Diffusion coefficient of an exclusion process with neighbour-dependent hopping

Each site of an infinite chain is empty (0) or holds a particle (1). Strings of adjacent sites change at these rates:
0100 ⇌ 0010: 1 both ways
0101 ⇌ 0011: 10 both ways
1100 ⇌ 1010: 10 both ways
1101 ⇌ 1011: 1 both ways
In equilibrium the sites are independent, and 0, 1 have probabilities 1/3, 2/3. Particles are conserved, so there is no gap: if nothing else is conserved, hydrodynamics predicts that a wave of small wave number k relaxes at the rate Dk². Bound the Green–Kubo coefficient D.

Bounds are rounded outwards (lower ones down, upper ones up). Percentages come from the printed bounds, and the one after “at least” is rounded down.

The density is 2/3, and the particle number's variance per site is χ = 2/9. By the Varadhan–Spohn formula, Dχ is the infimum of ΣPc(d + δG)². The sum is over the forward moves, of probability P, rate c and particle displacement d, and δG is the change in any weighted count G of local patterns. G = 0 gives Dχ ≤ (2/81) + (4/81)(10) + (4/81)(10) + (8/81) = 10/9, so D ≤ 5.

Upper bounds. Let N count a pattern, with * for any site. Scaling one count optimally removes b²/A, where b = ΣPc·d·δG and A = ΣPc·δG². For G = N(1*11) − N(11*1), the flux Pc splits by (d, δG) as (1, −1): 3200/6561, (1, 0): 1174/2187, (1, 1): 176/2187, (1, 2): 40/6561. The distinct gains from a pattern of up to 4 sites that contains no 0, alone or less its mirror image:
G | b | A | D ≤
N(1*11) | −16/81 | 304/729 | 4.579
N(1*11) − N(11*1) | −32/81 | 16/27 | 3.815

Lower bounds. Take other reversible rates a, of either sign, on the same moves, such that forward minus backward rates in a window equal h(window less its last site) − h(window less its first). Then ΣPa·δG = 0 for every G, and Cauchy–Schwarz gives Dχ ≥ (ΣPad)²/Σ(Pa²/c).
With each rule padded to 4 sites, take a = 4 for 0100→0010, 3 for 0101→0011, 3 for 1100→1010, 2 for 1101→1011. Then h = 4[*1*] − [*11] + [1*1] − [11*], where brackets test a pattern. So Dχ ≥ (16/27)²/(356/405), and D ≥ 160/89.
With each rule padded to 6 sites, take a = −1 for 001000→000100, 2 for 001001→000101, 2 for 101000→100100, 5 for 101001→100101, 3 for 001010→000110, 2 for 001011→000111, 6 for 101010→100110, 5 for 101011→100111, 3 for 011000→010100, 6 for 011001→010101, 2 for 111000→110100, 5 for 111001→110101, 3 for 011010→010110, 2 for 011011→010111, 2 for 111010→110110, 1 for 111011→110111. Then h = −[**1**] + 3[**1*1] + 4[**11*] − 4[**111] − 3[*1**1] − [*1*1*] + 4[*1*11] + 4[*11**] − 4[*111*] − 3[1**1*] + 3[1*1**] + 4[11*1*] − 4[111**]. So Dχ ≥ (2/3)²/(3086/3645), and D ≥ 2.362.

Optimizing over all patterns, or all such rates, within a window:
sites | independent choices of a | D ≥ | D ≤ | seconds
2 | – | – | 5.000 | <0.01
3 | – | – | 5.000 | <0.01
4 | 2 | 1.799 | 3.815 | <0.01
5 | – | – | 3.813 | 0.01
6 | 4 | 2.364 | 3.712 | 0.03
7 | – | – | 3.697 | 0.2
8 | 10 | 3.382 | 3.672 | 0.6
10 | 32 | 3.542 | – | 1

So 3.542 ≤ D ≤ 3.672, a width of 3.5% of the upper bound. The uncorrelated estimate G = 0 is too high by at least 36%. With the same rates at other densities (a on 8 sites, G on 7):
density | bound from G = 0 | D ≥ | D ≤
2/11 | 3.678 | 2.999 | 3.084
2/5 | 5.320 | 3.394 | 3.804
6/7 | 3.205 | 2.752 | 2.799
18/19 | 1.898 | 1.825 | 1.829